Temple–Kato bounds from the top down for a cosine potential between two walls

(a) A particle on 0 < θ < π, with ψ = 0 at both ends, has H = −d²/dθ² + V with V = −(1/2) cos 2θ (ħ²/2m = 1). E₀ < E₁ < … are its levels. Starting from a crude lower bound on E₂, enclose E₁ and then E₀.
(b) As in (a), with V = −2 cos 2θ.
(c) As in (a), with V = −4 cos 2θ.

Bounds are rounded outwards (lower ones down, upper ones up), and energy variances are rounded up. Gaps and percentages come from the rounded numbers as printed.

(a) Writing ψ = f(θ) sin θ turns H into −∇² + V on f, where ∇²f = f″ + 2f′ cot θ, with weight sin²θ, and V gains the constant 1. With c = cos θ ∈ [−1, 1] and the constant 1 included, V = 3/2 − c².

Without V, level n is n(n + 2). Since
  V − 1/2 = 1 − c² ≥ 0
min–max gives E₂ ≥ 8 + 1/2 = 17/2.

Write η for a state's mean energy and σ² for its variance. For χ = c + c³/10, (H − 4)χ = −c⁵/10 + c³/4 − c/10. Averaging over the normalized measure, ⟨cⁿ⁺²⟩/⟨cⁿ⟩ = (n + 1)/(n + 4) and odd moments vanish, so ⟨c²⟩ = 1/4, ⟨c⁴⟩ = 1/8, ⟨c⁶⟩ = 5/64, ⟨c⁸⟩ = 7/128 and ⟨c¹⁰⟩ = 21/512. Then
  ‖χ‖² = ⟨c⁶/100 + c⁴/5 + c²⟩ = 1/1280 + 1/40 + 1/4 = 353/1280
  (χ, (H − 4)χ) = ⟨−c⁸/100 − 3c⁶/40 + 6c⁴/25 − c²/10⟩ = −7/12800 − 3/512 + 3/100 − 1/40 = −9/6400
  ‖(H − 4)χ‖² = ⟨c¹⁰/100 − c⁸/20 + 33c⁶/400 − c⁴/20 + c²/100⟩ = 21/51200 − 7/2560 + 33/5120 − 1/160 + 1/400 = 19/51200
so η₁ = 4 + (−9/6400)/(353/1280) = 7051/1765 and σ₁² = (19/51200)/(353/1280) − (9/1765)² < 0.00132. As (H − E₁)(H − 17/2) ≥ 0, E₁ ≥ 7051/1765 − 0.00132/(17/2 − 7051/1765) > 3.994607.

Now E₁ ≥ 39/10 serves in Temple's inequality for the lowest level. For f = 1 + c²/8, (H − 1)f = −c⁴/8 + c²/16 + 1/4. With the same moments,
  ‖f‖² = ⟨c⁴/64 + c²/4 + 1⟩ = 1/512 + 1/16 + 1 = 545/512
  (f, (H − 1)f) = ⟨−c⁶/64 − 15c⁴/128 + 3c²/32 + 1/4⟩ = −5/4096 − 15/1024 + 3/128 + 1/4 = 1055/4096
  ‖(H − 1)f‖² = ⟨c⁸/64 − c⁶/64 − 15c⁴/256 + c²/32 + 1/16⟩ = 7/8192 − 5/4096 − 15/2048 + 1/128 + 1/16 = 513/8192
so η = 1 + (1055/4096)/(545/512) = 1083/872 and σ² = (513/8192)/(545/512) − (211/872)² < 0.00028. Thus E₀ ≥ 1083/872 − 0.00028/(39/10 − 1083/872) > 1.241867.

Since E₀ ≤ 1083/872, also (H − 1083/872)(H − E₁) ≥ 0, and χ gives Kato's E₁ ≤ 7051/1765 + 0.00132/(7051/1765 − 1083/872) < 3.995381.

So 1.241867 ≤ E₀ ≤ 1.241973, a gap of 0.0061% of the zero-point energy (1.74). Numerically (uncertified) E₀ ≈ 1.2419411. On the same scale the lower bound misses it by 0.0043%, and the upper by 0.0018%. The interval 3.994607 ≤ E₁ ≤ 3.995381, around the numerical 3.9947931, is 0.028% of the numerical spacing.

(b) With c = cos θ ∈ [−1, 1] and the constant 1 included, V = 3 − 4c².

Without V, level n is n(n + 2). Since
  V + 1 = 4 − 4c² = 4(1 − c²) ≥ 0
min–max gives E₂ ≥ 8 − 1 = 7.

For χ = c + 2c³/5, (H − 4)χ = −8c⁵/5 + 8c³/5 − 2c/5. Averaging over the normalized measure, ⟨cⁿ⁺²⟩/⟨cⁿ⟩ = (n + 1)/(n + 4) and odd moments vanish, so ⟨c²⟩ = 1/4, ⟨c⁴⟩ = 1/8, ⟨c⁶⟩ = 5/64, ⟨c⁸⟩ = 7/128 and ⟨c¹⁰⟩ = 21/512. Then
  ‖χ‖² = ⟨4c⁶/25 + 4c⁴/5 + c²⟩ = 1/80 + 1/10 + 1/4 = 29/80
  (χ, (H − 4)χ) = ⟨−16c⁸/25 − 24c⁶/25 + 36c⁴/25 − 2c²/5⟩ = −7/200 − 3/40 + 9/50 − 1/10 = −3/100
  ‖(H − 4)χ‖² = ⟨64c¹⁰/25 − 128c⁸/25 + 96c⁶/25 − 32c⁴/25 + 4c²/25⟩ = 21/200 − 7/25 + 3/10 − 4/25 + 1/25 = 1/200
so η₁ = 4 + (−3/100)/(29/80) = 568/145 and σ₁² = (1/200)/(29/80) − (12/145)² = 146/21025. As (H − E₁)(H − 7) ≥ 0, E₁ ≥ 568/145 − (146/21025)/(7 − 568/145) = 1750/447 > 3.9149.

Now E₁ ≥ 23/6 serves in Temple's inequality for the lowest level. For f = 1 + 2c²/3, (H − 2)f = −8c⁴/3 + 2c² − 1/3. With the same moments,
  ‖f‖² = ⟨4c⁴/9 + 4c²/3 + 1⟩ = 1/18 + 1/3 + 1 = 25/18
  (f, (H − 2)f) = ⟨−16c⁶/9 − 4c⁴/3 + 16c²/9 − 1/3⟩ = −5/36 − 1/6 + 4/9 − 1/3 = −7/36
  ‖(H − 2)f‖² = ⟨64c⁸/9 − 32c⁶/3 + 52c⁴/9 − 4c²/3 + 1/9⟩ = 7/18 − 5/6 + 13/18 − 1/3 + 1/9 = 1/18
so η = 2 + (−7/36)/(25/18) = 93/50 and σ² = (1/18)/(25/18) − (7/50)² = 51/2500. Thus E₀ ≥ 93/50 − (51/2500)/(23/6 − 93/50) = 1095/592 > 1.8496.

Since E₀ ≤ 93/50, also (H − 93/50)(H − E₁) ≥ 0, and χ gives Kato's E₁ ≤ 568/145 + (146/21025)/(568/145 − 93/50) = 58476/14915 < 3.9207.

So 1.8496 ≤ E₀ ≤ 1.8600, a gap of 0.27% of the zero-point energy (3.86). Numerically (uncertified) E₀ ≈ 1.85911. On the same scale the lower bound misses it by 0.25%, and the upper by 0.023%. The interval 3.9149 ≤ E₁ ≤ 3.9207, around the numerical 3.91702, is 0.28% of the numerical spacing.

(c) With c = cos θ ∈ [−1, 1] and the constant 1 included, V = 5 − 8c².

Without V, level n is n(n + 2). Since
  V + 3 = 8 − 8c² = 8(1 − c²) ≥ 0
min–max gives E₂ ≥ 8 − 3 = 5.

For χ = c + c³, (H − 4)χ = −8c⁵ + 8c³ − 2c. Averaging over the normalized measure, ⟨cⁿ⁺²⟩/⟨cⁿ⟩ = (n + 1)/(n + 4) and odd moments vanish, so ⟨c²⟩ = 1/4, ⟨c⁴⟩ = 1/8, ⟨c⁶⟩ = 5/64, ⟨c⁸⟩ = 7/128 and ⟨c¹⁰⟩ = 21/512. Then
  ‖χ‖² = ⟨c⁶ + 2c⁴ + c²⟩ = 5/64 + 1/4 + 1/4 = 37/64
  (χ, (H − 4)χ) = ⟨−8c⁸ + 6c⁴ − 2c²⟩ = −7/16 + 3/4 − 1/2 = −3/16
  ‖(H − 4)χ‖² = ⟨64c¹⁰ − 128c⁸ + 96c⁶ − 32c⁴ + 4c²⟩ = 21/8 − 7 + 15/2 − 4 + 1 = 1/8
so η₁ = 4 + (−3/16)/(37/64) = 136/37 and σ₁² = (1/8)/(37/64) − (12/37)² = 152/1369. As (H − E₁)(H − 5) ≥ 0, E₁ ≥ 136/37 − (152/1369)/(5 − 136/37) = 176/49 > 3.59183.

Now E₁ ≥ 43/12 serves in Temple's inequality for the lowest level. For f = 1 + 32c²/25 + 16c⁴/25, (H − 2)f = −128c⁶/25 + 176c⁴/25 − 8c²/5 + 11/25. With ⟨c¹²⟩ = 33/1024 as well,
  ‖f‖² = ⟨256c⁸/625 + 1024c⁶/625 + 1824c⁴/625 + 64c²/25 + 1⟩ = 14/625 + 16/125 + 228/625 + 16/25 + 1 = 1347/625
  (f, (H − 2)f) = ⟨−2048c¹⁰/625 − 256c⁸/125 + 1792c⁶/625 + 3296c⁴/625 − 648c²/625 + 11/25⟩ = −84/625 − 14/125 + 28/125 + 412/625 − 162/625 + 11/25 = 511/625
  ‖(H − 2)f‖² = ⟨16384c¹²/625 − 45056c¹⁰/625 + 41216c⁸/625 − 16896c⁶/625 + 5472c⁴/625 − 176c²/125 + 121/625⟩ = 528/625 − 1848/625 + 2254/625 − 264/125 + 684/625 − 44/125 + 121/625 = 199/625
so η = 2 + (511/625)/(1347/625) = 3205/1347 and σ² = (199/625)/(1347/625) − (511/1347)² < 0.00383. Thus E₀ ≥ 3205/1347 − 0.00383/(43/12 − 3205/1347) > 2.37618.

Since E₀ ≤ 3205/1347, also (H − 3205/1347)(H − E₁) ≥ 0, and χ gives Kato's E₁ ≤ 136/37 + (152/1369)/(136/37 − 3205/1347) < 3.76133.

So 2.37618 ≤ E₀ ≤ 2.37937, a gap of 0.050% of the zero-point energy (6.38). Numerically (uncertified) E₀ ≈ 2.379200. On the same scale the lower bound misses it by 0.047%, and the upper by 0.0027%. The interval 3.59183 ≤ E₁ ≤ 3.76133, around the numerical 3.672233, is 13% of the numerical spacing.